Testing nine moments of three qubits

X, Y, Z are Pauli matrices. Does any state have these means?
  (a) ⟨Z₂⟩ = 0.8, ⟨Z₃⟩ = −0.8, ⟨X₁Z₂⟩ = 0.4, ⟨X₁Z₃⟩ = −0.4, ⟨Y₁Y₃⟩ = −0.2, ⟨Z₁X₃⟩ = 0.4, ⟨Z₂Z₃⟩ = −0.8, ⟨X₁Z₂Z₃⟩ = −0.4, ⟨Y₁Z₂Y₃⟩ = 0
  (b) ⟨Z₂⟩ = 0.8, ⟨Z₃⟩ = −0.3, ⟨X₁Z₂⟩ = −0.7, ⟨X₁Z₃⟩ = −0.4, ⟨Y₁Y₃⟩ = −0.2, ⟨Z₁X₃⟩ = −0.3, ⟨Z₂Z₃⟩ = 0, ⟨X₁Z₂Z₃⟩ = 0.2, ⟨Y₁Z₂Y₃⟩ = −0.3
  (c) ⟨Z₂⟩ = −0.2, ⟨Z₃⟩ = 0.2, ⟨X₁Z₂⟩ = −0.2, ⟨X₁Z₃⟩ = −0.6, ⟨Y₁Y₃⟩ = 0, ⟨Z₁X₃⟩ = 0, ⟨Z₂Z₃⟩ = −0.2, ⟨X₁Z₂Z₃⟩ = −0.2, ⟨Y₁Z₂Y₃⟩ = −0.8
  (d) ⟨Z₂⟩ = −0.3, ⟨Z₃⟩ = 0.2, ⟨X₁Z₂⟩ = −0.9, ⟨X₁Z₃⟩ = −0.1, ⟨Y₁Y₃⟩ = 0, ⟨Z₁X₃⟩ = −0.2, ⟨Z₂Z₃⟩ = −0.3, ⟨X₁Z₂Z₃⟩ = −0.4, ⟨Y₁Z₂Y₃⟩ = 0.4

(a) For A = x₁ + x₂·Z₂ + x₃·X₁Z₃ + x₄·Z₂Z₃ + x₅·Y₁Y₃ with real x, every state has ⟨A†A⟩ = xᵀMx ≥ 0. Here Mᵢⱼ is the real part of ⟨Oᵢ†Oⱼ⟩, for the operators O in A:
  M₁₁ = 1; M₁₂ = ⟨Z₂⟩; M₁₃ = ⟨X₁Z₃⟩; M₁₄ = ⟨Z₂Z₃⟩; M₁₅ = ⟨Y₁Y₃⟩
  M₂₂ = 1; M₂₃ = ⟨X₁Z₂Z₃⟩; M₂₄ = ⟨Z₃⟩; M₂₅ = ⟨Y₁Z₂Y₃⟩
  M₃₃ = 1; M₃₄ = ⟨X₁Z₂⟩; M₃₅ = ⟨Z₁X₃⟩
  M₄₄ = 1; M₄₅ = 0
  M₅₅ = 1
With the given numbers, M = [[1, 0.8, −0.4, −0.8, −0.2], [0.8, 1, −0.4, −0.8, 0], [−0.4, −0.4, 1, 0.4, 0.4], [−0.8, −0.8, 0.4, 1, 0], [−0.2, 0, 0.4, 0, 1]]. No principal 2 × 2 minor is negative. Completing squares,
  5xᵀMx = (1/5)(−x₁ + 2x₃ + 5x₅)² + (1/5)(4x₁ + 5x₂ − 2x₃ − 4x₄)² + (2/5)(2x₁ − x₄)² + (1/35)(2x₃ + 7x₄)² + (23/7)x₃².

No square has a negative coefficient, which proves nothing by itself. But the means are those of |↑↑↑⟩ + 4|↑↑↓⟩ + |↑↓↓⟩ + |↓↑↓⟩ − |↓↓↑⟩ (with Z = 1 on ↑), of squared norm 20.

(b) With the given numbers, M = [[1, 0.8, −0.4, 0, −0.2], [0.8, 1, 0.2, −0.3, −0.3], [−0.4, 0.2, 1, −0.7, −0.3], [0, −0.3, −0.7, 1, 0], [−0.2, −0.3, −0.3, 0, 1]]. Completing squares,
  10xᵀMx = (1/10)(−3x₂ − 7x₃ + 10x₄)² + (2/5)(5x₁ + 4x₂ − 2x₃ − x₅)² + (1/270)(27x₂ + 31x₃ − 14x₅)² + (2/80865)(−148x₃ + 599x₅)² − (360/599)x₃².

The squared forms are independent, so a negative coefficient makes xᵀMx negative for some x, and no state has these means. For example, A = 4 − 3Z₂ + 3X₁Z₃ + Z₂Z₃ + Y₁Y₃ demands 36 − 24⟨Z₂⟩ + 24⟨X₁Z₃⟩ + 8⟨Z₂Z₃⟩ + 8⟨Y₁Y₃⟩ − 18⟨X₁Z₂Z₃⟩ − 6⟨Z₃⟩ − 6⟨Y₁Z₂Y₃⟩ + 6⟨X₁Z₂⟩ + 6⟨Z₁X₃⟩ ≥ 0, but 36 − 24·0.8 + 24·(−0.4) + 8·(−0.2) − 18·0.2 − 6·(−0.3) − 6·(−0.3) + 6·(−0.7) + 6·(−0.3) = −0.4.

(c) With the given numbers, M = [[1, −0.2, −0.6, −0.2, 0], [−0.2, 1, −0.2, 0.2, −0.8], [−0.6, −0.2, 1, −0.2, 0], [−0.2, 0.2, −0.2, 1, 0], [0, −0.8, 0, 0, 1]]. Completing squares,
  5xᵀMx = (1/5)(−4x₂ + 5x₅)² + (1/5)(5x₁ − x₂ − 3x₃ − x₄)² + (2/5)(2x₂ − 2x₃ + x₄)² + (2/5)(2x₃ − x₄)² + 4x₄².

The means pass, and are those of |↑↑↑⟩ + |↑↑↓⟩ + 2|↑↓↑⟩ − |↑↓↓⟩ − |↓↑↑⟩ + |↓↑↓⟩ − |↓↓↓⟩, of squared norm 10.

(d) With the given numbers, M = [[1, −0.3, −0.1, −0.3, 0], [−0.3, 1, −0.4, 0.2, 0.4], [−0.1, −0.4, 1, −0.9, −0.2], [−0.3, 0.2, −0.9, 1, 0], [0, 0.4, −0.2, 0, 1]]. Completing squares,
  10xᵀMx = (2/5)(2x₂ − x₃ + 5x₅)² + (1/10)(10x₁ − 3x₂ − x₃ − 3x₄)² + (1/750)(75x₂ − 35x₃ + 11x₄)² + (1/44250)(590x₃ − 659x₄)² − (2583/2950)x₄².

No state has these means: A = 1 + Z₂ + 2X₁Z₃ + 2Z₂Z₃ demands 10 + 2⟨Z₂⟩ + 4⟨X₁Z₃⟩ + 4⟨Z₂Z₃⟩ + 4⟨X₁Z₂Z₃⟩ + 4⟨Z₃⟩ + 8⟨X₁Z₂⟩ ≥ 0, but 10 + 2·(−0.3) + 4·(−0.1) + 4·(−0.3) + 4·(−0.4) + 4·0.2 + 8·(−0.9) = −0.2.